⁶⁴Ge in Elliott's model with spin–orbit coupling and pairing: Casimir bounds

⁶⁴Ge is modelled as twelve protons and twelve neutrons in the pf shell, a finite basis of ten oscillator orbitals, outside ⁴⁰Ca. In MeV,
H = −0.02 Q·Q − 0.5 Σl·s − 0.4 P,
where Q = Σ √(16π/5) r²Y₂ is Elliott's quadrupole operator within the shell (oscillator length 1), Σl·s is the spin–orbit coupling, and P is isovector pairing, which has the eigenvalue 10 on one fully coherent L = S = 0 pair. Bound the ground-state energy E.

Bounds are rounded outwards (lower ones down, upper ones up). Gaps come from the printed numbers.

E is at least the sum of the terms' separate minima, which group theory bounds. Q·Q = 4C − 3L(L + 1) ≤ 4C, with the SU(3) Casimir C = λ² + μ² + λμ + 3λ + 3μ. The orbital symmetry is a Young diagram of 24 boxes, with at most four columns (for the four spin–isospin states). Its greatest C comes from giving its rows to orbitals (n_z, n_x, n_y) in an extreme order, with λ = Σ(n_z − n_x) and μ = Σ(n_x − n_y). For [4 4 4 4 4 4],
4·(3,0,0) + 4·(2,1,0) + 4·(2,0,1) + 4·(1,2,0) + 4·(1,1,1) + 4·(0,3,0) = (36, 28, 8), so (λ, μ) = (8, 20) and C = 708.
Another order gives 4·(3,0,0) + 4·(2,1,0) + 4·(2,0,1) + 4·(1,2,0) + 4·(1,1,1) + 4·(1,0,2) = (40, 16, 16), so (λ, μ) = (24, 0) and C = 648.
The best eight of the 48 diagrams are:
diagram | quanta | (λ, μ) | C | −0.08 C
[4 4 4 4 4 4] | (36, 28, 8) | (8, 20) | 708 | −56.64
[4 4 4 4 4 3 1] | 4·(3,0,0) + 4·(2,1,0) + 4·(1,2,0) + 4·(2,0,1) + 4·(0,3,0) + 3·(1,1,1) + (0,2,1) = (35, 29, 8) | (6, 21) | 684 | −54.72
[4 4 4 4 4 2 2] | 4·(3,0,0) + 4·(2,1,0) + 4·(1,2,0) + 4·(2,0,1) + 4·(0,3,0) + 2·(1,1,1) + 2·(0,2,1) = (34, 30, 8) | (4, 22) | 666 | −53.28
[4 4 4 4 3 3 2] | 4·(3,0,0) + 4·(2,1,0) + 4·(1,2,0) + 4·(0,3,0) + 3·(2,0,1) + 3·(1,1,1) + 2·(0,2,1) = (33, 31, 8) | (2, 23) | 654 | −52.32
[4 4 4 4 4 2 1 1] | 4·(3,0,0) + 4·(2,1,0) + 4·(1,2,0) + 4·(2,0,1) + 4·(0,3,0) + 2·(1,1,1) + (0,2,1) + (1,0,2) = (35, 28, 9) | (7, 19) | 621 | −49.68
[4 4 4 4 3 3 1 1] | 4·(3,0,0) + 4·(2,1,0) + 4·(1,2,0) + 4·(0,3,0) + 3·(2,0,1) + 3·(1,1,1) + (0,2,1) + (1,0,2) = (34, 29, 9) | (5, 20) | 600 | −48
[4 4 4 4 3 2 2 1] | 4·(3,0,0) + 4·(2,1,0) + 4·(1,2,0) + 4·(0,3,0) + 3·(2,0,1) + 2·(1,1,1) + 2·(0,2,1) + (1,0,2) = (33, 30, 9) | (3, 21) | 585 | −46.8
[4 4 4 3 3 3 3] | 4·(3,0,0) + 4·(2,1,0) + 4·(1,2,0) + 3·(2,0,1) + 3·(0,3,0) + 3·(1,1,1) + 3·(0,2,1) = (33, 30, 9) | (3, 21) | 585 | −46.8

Next, l·s is 3/2 in f7/2, 1/2 in p3/2, −1 in p1/2 and −2 in f5/2. Filling in that order with protons and with neutrons, Σl·s ≤ 2·[8·(3/2) + 4·(1/2)] = 28. The SO(5) quasi-spin Casimir gives P = (24 − v)(22 − v)/8 + [t(t + 1) − T(T + 1)]/2, when v nucleons of isospin t are unpaired. For T ≥ 0, its greatest values are 66 at (v, t, T) = (0, 0, 0), 63 at (0, 0, 2), 56 at (0, 0, 4), 56 at (2, 1, 0) and 55 at (2, 1, 1). Together, E ≥ −56.64 − 0.5·28 − 0.4·66 = −97.04 MeV.

The density-matrix conditions DQG (⟨O†O⟩ ≥ 0 for O quadratic in the nucleon operators) and T1, T2 (⟨O†O + OO†⟩ ≥ 0 for cubic O) treat the terms together. The caps Q·Q ≤ 2832, Σl·s ≤ 28 and P ≤ 66 can be added to them. Gaps to the best upper bound are shares of the quadrupole energy's cap, 56.64 MeV, and the relaxations' means are uncertified.
method | bound | gap | ⟨Q·Q⟩ | ⟨Σl·s⟩ | ⟨P⟩ | time
separate minima | ≥ −97.04 | 63% | – | – | – | –
DQG | ≥ −112.87 | 91% | 4369.54 | 0.00 | 63.68 | 0.3 s
DQG, caps | ≥ −86.05 | 44% | 2832.00 | 10.31 | 60.63 | 0.3 s
DQG, T1, T2 | ≥ −74.51 | 23% | 2801.73 | 4.16 | 40.98 | 30 s
DQG, T1, T2, caps | ≥ −74.51 | 23% | 2801.73 | 4.16 | 40.98 | 30 s
Hartree–Fock | ≤ −61.35 | – | 2630.42 | 3.10 | 18.00 | 0.4 s

The DQG optimum exceeds Q·Q's cap by 1537.54. Adding one cap alone raises its bound to −86.05 for Q·Q, and the others change nothing to these digits. With T1 and T2, the caps add nothing to these digits. In the best trial state, the terms fall short of their caps by 0.02·(2832 − 2630.42) ≈ 4.03 MeV (Q·Q), 0.5·(28 − 3.10) ≈ 12.45 MeV (Σl·s) and 0.4·(66 − 18.00) ≈ 19.20 MeV (P). In all, −74.51 ≤ E ≤ −61.35 MeV, with the lower bound from the row for DQG, T1 and T2, whose own certificate isn't printed. Since no other term can pass its cap, the ground state has ⟨Q·Q⟩ ≥ (61.35 − 0.5·28 − 0.4·66)/0.02 ≥ 1047.